Ground-state bootstrap of a soft mode with three components

On the whole of ℝ³, with ħ = 1, H = ½(p_x² + p_y² + p_z²) + V and
  V = (x² + y² + z²) − 0.1(x² + y² + z²)² + (x²y² + x²z² + y²z²) + 0.25(x² + y² + z²)³ − 2x².
Bound the ground energy E₀ on both sides.

Bounds, including derived ones, are rounded outwards (lower ones down, upper ones up). Widths, growth factors and percentages come from the printed numbers, and keep two significant digits.

Expanded, V = 0.25x⁶ + 0.75x⁴y² + 0.75x⁴z² + 0.75x²y⁴ + 1.5x²y²z² + 0.75x²z⁴ + 0.25y⁶ + 0.75y⁴z² + 0.75y²z⁴ + 0.25z⁶ − 0.1x⁴ + 0.8x²y² + 0.8x²z² − 0.1y⁴ + 0.8y²z² − 0.1z⁴ − x² + y² + z². The ground state is invariant under z → −z, y → −y, x → −x and (y, z) → (z, y). The partial derivatives of V are
  V_x = 1.5x⁵ + 3x³y² + 3x³z² + 1.5xy⁴ + 3xy²z² + 1.5xz⁴ − 0.4x³ + 1.6xy² + 1.6xz² − 2x
  V_y = 1.5x⁴y + 3x²y³ + 3x²yz² + 1.5y⁵ + 3y³z² + 1.5yz⁴ + 1.6x²y − 0.4y³ + 1.6yz² + 2y
  V_z = 1.5x⁴z + 3x²y²z + 3x²z³ + 1.5y⁴z + 3y²z³ + 1.5z⁵ + 1.6x²z + 1.6y²z − 0.4z³ + 2z
Stationarity, ⟨[H, O]⟩ = 0, gives
  O = xp_x: ⟨p_x²⟩ = 1.5⟨x⁶⟩ + 3⟨x⁴y²⟩ + 3⟨x⁴z²⟩ + 1.5⟨x²y⁴⟩ + 3⟨x²y²z²⟩ + 1.5⟨x²z⁴⟩ − 0.4⟨x⁴⟩ + 1.6⟨x²y²⟩ + 1.6⟨x²z²⟩ − 2⟨x²⟩
  O = yp_y: ⟨p_y²⟩ = 1.5⟨x⁴y²⟩ + 3⟨x²y⁴⟩ + 3⟨x²y²z²⟩ + 1.5⟨y⁶⟩ + 3⟨y⁴z²⟩ + 1.5⟨y²z⁴⟩ + 1.6⟨x²y²⟩ − 0.4⟨y⁴⟩ + 1.6⟨y²z²⟩ + 2⟨y²⟩
So E₀ = ⟨ε⟩, with ε = x⁶ + 3x⁴y² + 3x⁴z² + 3x²y⁴ + 6x²y²z² + 3x²z⁴ + y⁶ + 3y⁴z² + 3y²z⁴ + z⁶ − 0.3x⁴ + 2.4x²y² + 2.4x²z² − 0.3y⁴ + 2.4y²z² − 0.3z⁴ − 2x² + 2y² + 2z².

Every state has ⟨O†O⟩ ≥ 0, and the ground state also has ⟨O†[H, O]⟩ ≥ 0, as O cannot lower its energy. For O = ∂_x + W, with a polynomial W, these are ⟨P⟩ ≥ 0 and ⟨N⟩ ≥ 0, where
  P = xV_x + W² − W_x, N = ½V_xx − 2WV_x + 0.5|∇W|², and likewise in the other variables.

From below:
  O = ∂_x + 0.35x + 0.54x³ + 0.91xy² + 0.91xz²: P₁ = 1.7916x⁶ + 3.9828x⁴y² + 3.9828x⁴z² + 2.3281x²y⁴ + 4.6562x²y²z² + 2.3281x²z⁴ − 0.022x⁴ + 2.237x²y² + 2.237x²z² − 3.4975x² − 0.91y² − 0.91z² − 0.35
  O = ∂_y + 1.9y + 0.45x²y + 0.2y³ + 0.43yz²: P₂ = 1.7025x⁴y² + 3.18x²y⁴ + 3.387x²y²z² + 1.54y⁶ + 3.172y⁴z² + 1.6849y²z⁴ + 3.31x²y² + 0.36y⁴ + 3.234y²z² − 0.45x² + 5.01y² − 0.43z² − 1.9
  O = ∂_z + 1.9z + 0.45x²z + 0.43y²z + 0.2z³: P₃ = 1.7025x⁴z² + 3.387x²y²z² + 3.18x²z⁴ + 1.6849y⁴z² + 3.172y²z⁴ + 1.54z⁶ + 3.31x²z² + 3.234y²z² + 0.36z⁴ − 0.45x² − 0.43y² + 5.01z² − 1.9
  ε − 0.5P₁ − 0.49P₂ − 0.49P₃ = 0.1042x⁶ + 0.174375x⁴y² + 0.174375x⁴z² + 0.27775x²y⁴ + 0.35264x²y²z² + 0.27775x²z⁴ + 0.2454y⁶ + 0.620119y⁴z² + 0.620119y²z⁴ + 0.2454z⁶ − 0.289x⁴ − 0.3404x²y² − 0.3404x²z² − 0.4764y⁴ − 0.76932y²z² − 0.4764z⁴ + 0.18975x² + 0.2108y² + 0.2108z² + 2.037
This equals 2.015 + Σ vᵀGv, where the positive pivots of G's Gaussian elimination show that it is a sum of squares:
  v = (z², y², x², 1), G = [0.0204, 0.02014, 0.01296, −0.02045; 0.02014, 0.0204, 0.01296, −0.02045; 0.01296, 0.01296, 0.0096, −0.013175; −0.02045, −0.02045, −0.013175, 0.022], pivots ≈ 0.020, 5.2×10⁻⁴, 0.0013, 0.0014
  v = (xz², xy², x³, x), G = [0.08589, 0.02886, 0.0574375, −0.08586; 0.02886, 0.08589, 0.0574375, −0.08586; 0.0574375, 0.0574375, 0.1042, −0.1493; −0.08586, −0.08586, −0.1493, 0.2161], pivots ≈ 0.086, 0.076, 0.047, 0.0017
  v = (yz², y³, x²y, y), G = [0.221119, 0.1995095, 0.07373, −0.2024; 0.1995095, 0.2454, 0.09593, −0.2484; 0.07373, 0.09593, 0.0595, −0.0973; −0.2024, −0.2484, −0.0973, 0.2517], pivots ≈ 0.22, 0.065, 0.022, 2.6×10⁻⁴
  v = (z³, y²z, x²z, z), G = [0.2454, 0.1995, 0.09593, −0.2484; 0.1995, 0.2211, 0.07373, −0.2024; 0.09593, 0.07373, 0.0595, −0.0973; −0.2484, −0.2024, −0.0973, 0.2517], pivots ≈ 0.25, 0.059, 0.022, 2.6×10⁻⁴
Hence E₀ ≥ 2.015.

From above:
  O = ∂_x + 2.4x + 0.4xy² + 0.4xz²: N₄ = −1.2x⁶y² − 1.2x⁶z² − 2.4x⁴y⁴ − 4.8x⁴y²z² − 2.4x⁴z⁴ − 1.2x²y⁶ − 3.6x²y⁴z² − 3.6x²y²z⁴ − 1.2x²z⁶ − 7.2x⁶ − 14.08x⁴y² − 14.08x⁴z² − 8.48x²y⁴ − 16.96x²y²z² − 8.48x²z⁴ + 5.67x⁴ − 1.26x²y² − 1.26x²z² + 0.83y⁴ + 1.66y²z² + 0.83z⁴ + 9x² + 1.76y² + 1.76z² + 1.88
  O = ∂_y + 3.1y − 0.4x²y: N₅ = 1.2x⁶y² + 2.4x⁴y⁴ + 2.4x⁴y²z² + 1.2x²y⁶ + 2.4x²y⁴z² + 1.2x²y²z⁴ − 8.02x⁴y² − 18.92x²y⁴ − 17.32x²y²z² − 9.3y⁶ − 18.6y⁴z² − 9.3y²z⁴ + 0.83x⁴ − 3.5x²y² + 1.5x²z² + 6.23y⁴ − 5.42y²z² + 0.75z⁴ − 0.44x² − 13y² + 0.8z² + 5.805
  O = ∂_z + 3.1z − 0.4x²z: N₆ = 1.2x⁶z² + 2.4x⁴y²z² + 2.4x⁴z⁴ + 1.2x²y⁴z² + 2.4x²y²z⁴ + 1.2x²z⁶ − 8.02x⁴z² − 17.32x²y²z² − 18.92x²z⁴ − 9.3y⁴z² − 18.6y²z⁴ − 9.3z⁶ + 0.83x⁴ + 1.5x²y² − 3.5x²z² + 0.75y⁴ − 5.42y²z² + 6.23z⁴ − 0.44x² + 0.8y² − 13z² + 5.805
  −ε − 0.18N₄ − 0.18N₅ − 0.18N₆ = 0.296x⁶ + 0.978x⁴y² + 0.978x⁴z² + 1.932x²y⁴ + 3.288x²y²z² + 1.932x²z⁴ + 0.674y⁶ + 2.022y⁴z² + 2.022y²z⁴ + 0.674z⁶ − 1.0194x⁴ − 1.8132x²y² − 1.8132x²z² − 1.1058y⁴ − 0.7476y²z² − 1.1058z⁴ + 0.5384x² − 0.1208y² − 0.1208z² − 2.4282
This equals −3.1 + Σ vᵀGv:
  v = (z², y², x², 1), G = [0.4722, 0.4502, 0.2674, −0.5364; 0.4502, 0.4722, 0.2674, −0.5364; 0.2674, 0.2674, 0.1606, −0.3208; −0.5364, −0.5364, −0.3208, 0.6718], pivots ≈ 0.47, 0.043, 0.0056, 0.031
  v = (xz², xy², x³, x), G = [1.226, 1.032, 0.3615, −0.741; 1.032, 1.226, 0.3615, −0.741; 0.3615, 0.3615, 0.296, −0.59; −0.741, −0.741, −0.59, 1.18], pivots ≈ 1.2, 0.36, 0.18, 0.0034
  v = (yz², y³, x²y, y), G = [1.4, 0.311, 0.306, −0.412; 0.311, 0.674, 0.353, −0.789; 0.306, 0.353, 0.255, −0.433; −0.412, −0.789, −0.433, 0.952], pivots ≈ 1.4, 0.60, 0.054, 0.023
  v = (z³, y²z, x²z, z), G = [0.674, 0.311, 0.353, −0.789; 0.311, 1.4, 0.306, −0.412; 0.353, 0.306, 0.255, −0.433; −0.789, −0.412, −0.433, 0.952], pivots ≈ 0.67, 1.3, 0.054, 0.023
Hence E₀ ≤ 3.1.

Give weight 1 to x, y and z and weight 3 to each momentum. Both conditions, for all O up to a total weight, and stationarity, for products of two such O, form a semidefinite program in the moments. Its least and greatest ⟨H⟩ bound E₀, and its duals are checked exactly. The width between the bounds is relative to the zero-point energy, E₀ − min V ≈ 3.01.

constraints | free moments | lower | upper | width | seconds
⟨V⟩ with position moments only | 12 | −0.9198 | none | — | 0.05
weight 3, without ⟨O†[H, O]⟩ ≥ 0 | 12 | 2.033 | none | — | 0.09
weight 3 (23 operators) | 16 | 2.033 | 2.68 | 0.21 | 0.1
weight 4 (47 operators) | 34 | 2.067 | 2.105 | 0.013 | 0.3
weight 5 (86 operators) | 59 | 2.09002 | 2.0923 | 7.6×10⁻⁴ | 0.7
weight 6 (150 operators) | 93 | 2.090690 | 2.090765 | 2.5×10⁻⁵ | 3
weight 7 (249 operators) | 145 | 2.09072377 | 2.09072389 | 4.0×10⁻⁸ | 9

Trial states give E₀ ≤ 2.131 (Hartree product) and E₀ ≤ 2.0907257 (24 oscillator states a variable). The bootstrap's upper bound passes the first at weight 4.

With constraints left out at weight 5, each bound's distance from the opposite end of the best interval, [2.09072377, 2.09072389], grows by the factor in brackets:

restriction | lower | upper
no O above weight 3 mixes variables | 2.072 (×27) | 2.50 (×260)
no O above weight 3 mixes three variables | 2.0896 (×1.6) | 2.0942 (×2.2)
⟨O†O⟩ only without momenta | 1.46 (×900) | 2.25 (×100)
⟨O†[H, O]⟩ ≥ 0 only to weight 4, stationarity kept | 2.09000 (×1.0) | 2.102 (×7.2)
no O of weight 5 acts on x | 2.078 (×18) | 2.103 (×7.8)

The same constraints bound other means. The further columns are uncertified.

mean of | certified at weight 5 | a loose optimum at weight 3, without ⟨O†[H, O]⟩ ≥ 0 | Hartree product state
x² | [0.3895, 0.3929] | 0.37 | 0.37
y² | [0.21857, 0.21913] | 0.22 | 0.21
x²y² | [0.07457, 0.07518] | 0.075 | 0.079
y²z² | [0.04444, 0.04479] | 0.047 | 0.045
x⁴ | [0.3847, 0.3899] | 0.43 | 0.35
p_x² | [0.7098, 0.7126] | 0.68 | 0.73

The variance of x is at least 0.389, so the dipole sum rule makes its polarizability at least 4 × 0.389² ≥ 0.605. A Gaussian with variances 0.32, 0.21 and 0.21 gives E₀ ≤ 2.1822, above the best upper bound by 3.0% of the zero-point energy. The harmonic approximation min V + ½Σω, with min V ≈ −0.920 and ω ≈ 2.57, 2.57, 3.01, gives 3.155, which is provably too high.